Free energy of the ternary alloy on the square lattice with second neighbours

The infinite square lattice with second neighbours has a site at each integer (x,y). Sites that differ by (1,0) or (0,1) share a bond of type 1, and those that differ by (1,−1) or (1,1) share a bond of type 2. Each site holds an atom a, b or c, at equal chemical potentials. aᵢ is 1 if site i holds a, [ab]ᵢⱼ is 1 if the two sites hold one a and one b, both are otherwise 0, and so on. The Boltzmann weight has a factor (1/5)^([ab]ᵢⱼ) for each bond of type 1, (3/4)^([ab]ᵢⱼ) for each bond of type 2 and (2/3)^([ac]ᵢⱼ) · (4/3)^([bc]ᵢⱼ) for each bond. Bound κ = lim Z^(1/N), where Z sums these weights on a rectangle of N sites with free boundaries. The free energy per site is −kT ln κ.

Bounds are rounded outwards (lower ones down, upper ones up), and the gaps between them come from the printed numbers.

Let λₙ and μₙ be the growth factors of Z per row on an open strip and on a cylinder, with rows of n sites. Building Z column by column instead uses a matrix S that is symmetric, because the weights are mirror symmetric. Rayleigh's principle for S, with half of a strip as trial vector, gives κ^(n−m) ≥ λₙ/λₘ for odd m < n, and tr Sⁿ gives κⁿ ≤ μₙ for even n (Calkin–Wilf).

Each growth factor is the top eigenvalue of a transfer matrix T. Rows equivalent under spatial symmetry form one class. Entry (i, j) sums the weights of all rows of class j that can follow one of class i.

Strip of 1, on a, b, c: 15T = [15 3 10; 3 15 20; 10 20 15] has the characteristic factor x³ − 45x² + 166x + 3060, so λ₁ ≈ 2.5772.
Strip of 2, on aa, ab, ac, bb, bc, cc: 162000T = [162000 9720 96000 3645 28800 32000; 24300 19521 91200 24300 182400 128000; 72000 27360 96000 43200 182400 72000; 3645 9720 57600 162000 768000 512000; 10800 27360 91200 288000 768000 288000; 32000 51200 96000 512000 768000 162000] maps (19, 68, 62, 274, 257, 277) to (26955290, 96434528, 87838080, 387889415, 363784080, 392579600), so 363784080/257 ≤ 162000λ₂ ≤ 26955290/19. Numerically, λ₂ ≈ 8.7406.

Each eigenvalue lies between a Rayleigh quotient and the largest ratio (Tv)ᵢ/vᵢ of a positive vector (Collatz–Wielandt), and what follows uses those enclosures unrounded, or the exact values. The table takes the best m, and gives the least gap so far in ln κ over the estimated entropy, Δ ≈ 0.674 per site.
n | m | κ ≥ | κ ≤ | gap/Δ | time
2 | 1 | 3.3914 | 3.7619 | 15% | <0.01 s
3 | 1 | 3.5305 | – | 9.4% | <0.01 s
4 | 3 | 3.6794 | 3.6829 | 0.14% | <0.01 s
5 | 3 | 3.6794 | – | 0.14% | <0.01 s
6 | 5 | 3.67954 | 3.67976 | 0.0089% | 0.01 s
7 | 5 | 3.67954 | – | 0.0089% | 0.01 s
8 | 7 | 3.679542 | 3.679559 | 0.00069% | 0.09 s
9 | 7 | 3.679542 | – | 0.00069% | 0.06 s
10 | 9 | 3.6795424 | 3.6795439 | 6.0×10⁻⁵% | 1 s
11 | 9 | 3.6795424 | – | 6.0×10⁻⁵% | 1 s
12 | 11 | 3.67954246 | 3.67954259 | 5.2×10⁻⁶% | 12 s

Parity matters here: μ₃^(1/3) = 3.667 is below κ.

Altogether 1.302788412 ≤ ln κ ≤ 1.302788449. With all weights raised to the powers 1 ∓ 0.0005, μ₁₂ gives κ ≤ 3.67838558 and κ ≤ 3.68070005. As ln κ is convex in that power, chords to κ ≥ 3.67954246 bound its slope, the mean log weight per site: 0.62891 ≤ ⟨ln w⟩ ≤ 0.62911. So the entropy has 0.67367 ≤ ln κ − ⟨ln w⟩ ≤ 0.67388.